Is Seidl's plan optimal for four electrons with a softened Coulomb repulsion?

On a continuous line, the unit cells from x = 0 to 11 have constant densities ρ = A 0.1, B 0.15, C 0.15, D 0.15, E 0.25, F 0.35, G 0.65, H 0.95, J 0.65, K 0.35, L 0.25. Pairs at distance d repel with w = 1/√(d² + 4). V is the least mean repulsion of any plan, a joint distribution of the 4 positions with density ρ.

Bounds on V are rounded outwards (lower ones down, upper ones up), and percentages come from the printed numbers. Numbers after “at least” are rounded down, and those after “within” up, as is the constant κ.

With ∫xρ = 27.05 and ∫x²ρ ≈ 206.133, the mean d² of a pair is at most (2/3)(206.133 − 731.703/4) ≈ 15.47, which would need a fixed centre of mass. As w is falling and convex in d², V ≥ 1.359.

The running totals of ρ are 0.1, 0.25, 0.4, 0.55, 0.8, 1.15, 1.8, 2.75, 3.4, 3.75, 4. Seidl's plan puts particles where they reach t, t + 1, t + 2 and t + 3, for t uniform in (0, 1), moving linearly through
t | positions | repulsion, at the unrounded positions
0 | 0, 5.57, 7.21, 8.38 | 1.526
0.1 | 1, 5.86, 7.32, 8.54 | 1.599
0.15 | 1.33, 6, 7.37, 8.62 | 1.627
0.25 | 2, 6.15, 7.47, 8.77 | 1.671
0.4 | 3, 6.38, 7.63, 9 | 1.751
0.55 | 4, 6.62, 7.79, 9.43 | 1.818
0.75 | 4.8, 6.92, 8, 10 | 1.854
0.8 | 5, 7, 8.08, 10.2 | 1.854
1 | 5.57, 7.21, 8.38, 11 | 1.818
Integrating over t gives V ≤ 1.75176. The plan would be optimal if w were convex in d, but w is concave below d ≈ 1.41. The tangent at d = 2.55 stays under w down to 0, and using it on that stretch makes w convex and gives V ≥ 1.72141. The two differ because neighbours come within 1.08.

A plan on cell centres becomes a continuous one, with the same distances, when all particles slide together across their cells. This one gives V ≤ 1.775:
probability | cells | d | repulsion, rounded
0.1 | AFHJ | 5, 7, 8, 2, 3, 1 | 0.186 + 0.137 + 0.121 + 0.354 + 0.277 + 0.447 = 1.522
0.05 | BFHJ | 4, 6, 7, 2, 3, 1 | 0.224 + 0.158 + 0.137 + 0.354 + 0.277 + 0.447 = 1.597
0.05 | BGHJ | 5, 6, 7, 1, 2, 1 | 0.186 + 0.158 + 0.137 + 0.447 + 0.354 + 0.447 = 1.729
0.05 | BGHK | 5, 6, 8, 1, 3, 2 | 0.186 + 0.158 + 0.121 + 0.447 + 0.277 + 0.354 = 1.543
0.15 | CGHK | 4, 5, 7, 1, 3, 2 | 0.224 + 0.186 + 0.137 + 0.447 + 0.277 + 0.354 = 1.625
0.15 | DGHK | 3, 4, 6, 1, 3, 2 | 0.277 + 0.224 + 0.158 + 0.447 + 0.277 + 0.354 = 1.737
0.2 | EGJJ | 2, 4, 4, 2, 2, 0 | 0.354 + 0.224 + 0.224 + 0.354 + 0.354 + 0.500 = 2.010
0.05 | EHHL | 3, 3, 6, 0, 3, 3 | 0.277 + 0.277 + 0.158 + 0.500 + 0.277 + 0.277 = 1.766
0.05 | FGJL | 1, 3, 5, 2, 4, 2 | 0.447 + 0.277 + 0.186 + 0.354 + 0.224 + 0.354 = 1.842
0.15 | FHHL | 2, 2, 5, 0, 3, 3 | 0.354 + 0.354 + 0.186 + 0.500 + 0.277 + 0.277 = 1.948

For a lower bound, take any plan and round each coordinate up or down at random, independently and without bias, to a mesh of spacing h. That adds a variance of h²/6 on average, so if w″ ≤ κ the repulsion rises by at most κh²/6 for each pair, or κh² in all. Here w″ peaks at d² = 6, and κ = 0.0253 suffices. Whatever the plan, each cell's weight goes equally to its ends, giving node occupations m. So for any potential u on the nodes, the rounded plan costs at least the mesh bound, Σmu + min(repulsion − Σu), minimized over all their configurations. For h = 1, with an optimal u rounded:
x = 0, 1, 2, 3, 4, 5, 6, 7, 8, 9, 10, 11: m = 0.05, 0.125, 0.15, 0.15, 0.2, 0.3, 0.5, 0.8, 0.8, 0.5, 0.3, 0.125; u = 0, 0.061, 0.141, 0.243, 0.378, 0.535, 0.733, 0.82, 0.795, 0.645, 0.46, 0.303
Rounded down, Σmu is 2.4582 and the minimum is −0.7171, with particles at 2, 6, 8 and 8.

Finer meshes, with upper bounds from sliding plans across cells of side h (the best of which stands for V in gap/V), give
h | nodes | mesh bound | κh², rounded up | V ≥ | V ≤ | gap/V | time
1 | 12 | 1.741 | 0.026 | 1.715 | 1.775 | 3.4% | 0.03 s
1/2 | 23 | 1.7498 | 0.0064 | 1.7434 | 1.7573 | 0.79% | 0.04 s
1/4 | 45 | 1.7510 | 0.0016 | 1.7494 | 1.7529 | 0.20% | 0.2 s
1/8 | 89 | 1.75135 | 0.00040 | 1.75095 | 1.75190 | 0.054% | 2 s

The best of these bounds are 1.75095 ≤ V ≤ 1.75176, so Seidl's plan is within 0.047%, but not proved optimal. Changing the range in w = 1/√(d² + s), and taking the better of the mesh h = 1/8 and the bounds from Seidl's plan:
s | V ≥ | V ≤ | Seidl's plan | which is
0.25 | 2.4644 | 2.4645 | 2.4645 | optimal, as the tangent at d = 0.64 leaves w unchanged at all its distances
1 | 2.2213 | 2.2228 | 2.2228 | within 0.068%, but not proved optimal
9 | 1.41144 | 1.41182 | 1.41476 | too high by at least 0.20%
36 | 0.86796 | 0.86805 | 0.87226 | too high by at least 0.48%